Frustration among eight commuting Pauli strings on four qubits

Each site has a spin ½ with Pauli matrices X, Y, Z, and a string is a product of these. Using the relations among its commuting terms, find the lowest eigenvalue E₀ of
  (a) H = −X₁Z₃ + X₂Z₄ + X₁Y₂Y₄ − X₁Z₂X₄ + Y₁Y₃Z₄ − Z₁X₃Z₄ − Z₁Z₂Y₃Y₄ − Y₁Y₂X₃X₄
  (b) H = −2Z₁Z₃ − X₂X₄ − X₁X₂X₃ + Z₁Y₂Y₄ − Y₁Y₃X₄ − Y₂Z₃Y₄ − 2Z₂Z₃Z₄ + Y₁Z₂X₃Y₄
  (c) H = −2Z₁X₃ − Y₂Z₄ − X₁Y₂Z₃ − Y₁Y₂Y₃ + 2Z₁X₂Y₄ + Z₁Z₂X₄ − X₁Z₃Z₄ − X₂X₃Y₄
  (d) H = Z₁X₃ − X₂Y₄ − Y₁X₂Y₃ − X₁X₂Z₃ + Z₁Y₂X₄ − Z₁Z₂Z₄ − X₁Z₃Y₄ − Y₁Y₂Z₃Z₄

(a) Give each string the sign that H favours: g₁ = X₁Z₃, g₂ = −X₂Z₄, g₃ = −X₁Y₂Y₄, g₄ = X₁Z₂X₄, g₅ = −Y₁Y₃Z₄, g₆ = Z₁X₃Z₄, g₇ = Z₁Z₂Y₃Y₄, g₈ = Y₁Y₂X₃X₄. With the projectors uₖ = (1 − gₖ)/2,
  H = −8 + 2u₁ + 2u₂ + 2u₃ + 2u₄ + 2u₅ + 2u₆ + 2u₇ + 2u₈.

Where a product is −1, at least one factor is −1. Among the frustrated products are
  g₃g₆g₈ = (−Y₁Y₂X₃X₄)(Y₁Y₂X₃X₄) = −1, so u₃ + u₆ + u₈ ≥ 1
  g₄g₅g₇ = (−Z₁Z₂Y₃Y₄)(Z₁Z₂Y₃Y₄) = −1, so u₄ + u₅ + u₇ ≥ 1
With weights 2 and 2 they add up to 2u₃ + 2u₄ + 2u₅ + 2u₆ + 2u₇ + 2u₈ ≥ 4. No coefficient exceeds H's, so E₀ ≥ −8 + 4 = −4.

The strings g₁, g₂, g₃ and g₅ are independent, so some state has g₁ = g₂ = g₃ = g₅ = 1. In it
  g₄ = g₂g₃ = 1
  g₆ = −g₁g₅ = −1
  g₇ = −g₂g₃g₅ = −1
  g₈ = g₁g₃g₅ = 1
It pays for g₆ and g₇, and has energy −8 + 2 + 2 = −4. The bounds meet, so E₀ = −4.

(b) Let g₁ = Z₁Z₃, g₂ = X₂X₄, g₃ = X₁X₂X₃, g₄ = −Z₁Y₂Y₄, g₅ = Y₁Y₃X₄, g₆ = Y₂Z₃Y₄, g₇ = Z₂Z₃Z₄, g₈ = −Y₁Z₂X₃Y₄. Then
  H = −10 + 4u₁ + 2u₂ + 2u₃ + 2u₄ + 2u₅ + 2u₆ + 4u₇ + 2u₈.

Among the frustrated products are
  g₁g₄g₆ = (−Y₂Z₃Y₄)(Y₂Z₃Y₄) = −1, so u₁ + u₄ + u₆ ≥ 1
  g₅g₇g₈ = (Y₁Z₂X₃Y₄)(−Y₁Z₂X₃Y₄) = −1, so u₅ + u₇ + u₈ ≥ 1
With weights 2 and 2 they add up to 2u₁ + 2u₄ + 2u₅ + 2u₆ + 2u₇ + 2u₈ ≥ 4, so E₀ ≥ −10 + 4 = −6.

The strings g₁, g₂, g₃ and g₄ are independent, so some state has g₁ = g₂ = g₃ = g₄ = 1. In it
  g₅ = −g₁g₂g₃ = −1
  g₆ = −g₁g₄ = −1
  g₇ = g₁g₂g₄ = 1
  g₈ = g₃g₄ = 1
It pays for g₅ and g₆, and has energy −10 + 2 + 2 = −6. The bounds meet, so E₀ = −6.

(c) Let g₁ = Z₁X₃, g₂ = Y₂Z₄, g₃ = X₁Y₂Z₃, g₄ = Y₁Y₂Y₃, g₅ = −Z₁X₂Y₄, g₆ = −Z₁Z₂X₄, g₇ = X₁Z₃Z₄, g₈ = X₂X₃Y₄. Then
  H = −10 + 4u₁ + 2u₂ + 2u₃ + 2u₄ + 4u₅ + 2u₆ + 2u₇ + 2u₈.

Among the frustrated products are
  g₁g₅g₈ = (−X₂X₃Y₄)(X₂X₃Y₄) = −1, so u₁ + u₅ + u₈ ≥ 1
  g₂g₅g₆ = (Z₁Z₂X₄)(−Z₁Z₂X₄) = −1, so u₂ + u₅ + u₆ ≥ 1
With weights 2 and 2 they add up to 2u₁ + 2u₂ + 4u₅ + 2u₆ + 2u₈ ≥ 4, so E₀ ≥ −10 + 4 = −6.

The strings g₁, g₂, g₃ and g₅ are independent, so some state has g₁ = g₂ = g₃ = g₅ = 1. In it
  g₄ = g₁g₃ = 1
  g₆ = −g₂g₅ = −1
  g₇ = g₂g₃ = 1
  g₈ = −g₁g₅ = −1
It pays for g₆ and g₈, and has energy −10 + 2 + 2 = −6. The bounds meet, so E₀ = −6.

(d) Let g₁ = −Z₁X₃, g₂ = X₂Y₄, g₃ = Y₁X₂Y₃, g₄ = X₁X₂Z₃, g₅ = −Z₁Y₂X₄, g₆ = Z₁Z₂Z₄, g₇ = X₁Z₃Y₄, g₈ = Y₁Y₂Z₃Z₄. Then
  H = −8 + 2u₁ + 2u₂ + 2u₃ + 2u₄ + 2u₅ + 2u₆ + 2u₇ + 2u₈.

Among the frustrated products are
  g₁g₃g₄ = (−X₁X₂Z₃)(X₁X₂Z₃) = −1, so u₁ + u₃ + u₄ ≥ 1
  g₂g₅g₆ = (−Z₁Z₂Z₄)(Z₁Z₂Z₄) = −1, so u₂ + u₅ + u₆ ≥ 1
With weights 2 and 2 they add up to 2u₁ + 2u₂ + 2u₃ + 2u₄ + 2u₅ + 2u₆ ≥ 4, so E₀ ≥ −8 + 4 = −4.

The strings g₁, g₂, g₃ and g₅ are independent, so some state has g₁ = g₂ = g₅ = 1, g₃ = −1. In it
  g₄ = −g₁g₃ = 1
  g₆ = −g₂g₅ = −1
  g₇ = −g₁g₂g₃ = 1
  g₈ = −g₁g₂g₃g₅ = 1
It pays for g₃ and g₆, and has energy −8 + 2 + 2 = −4. The bounds meet, so E₀ = −4.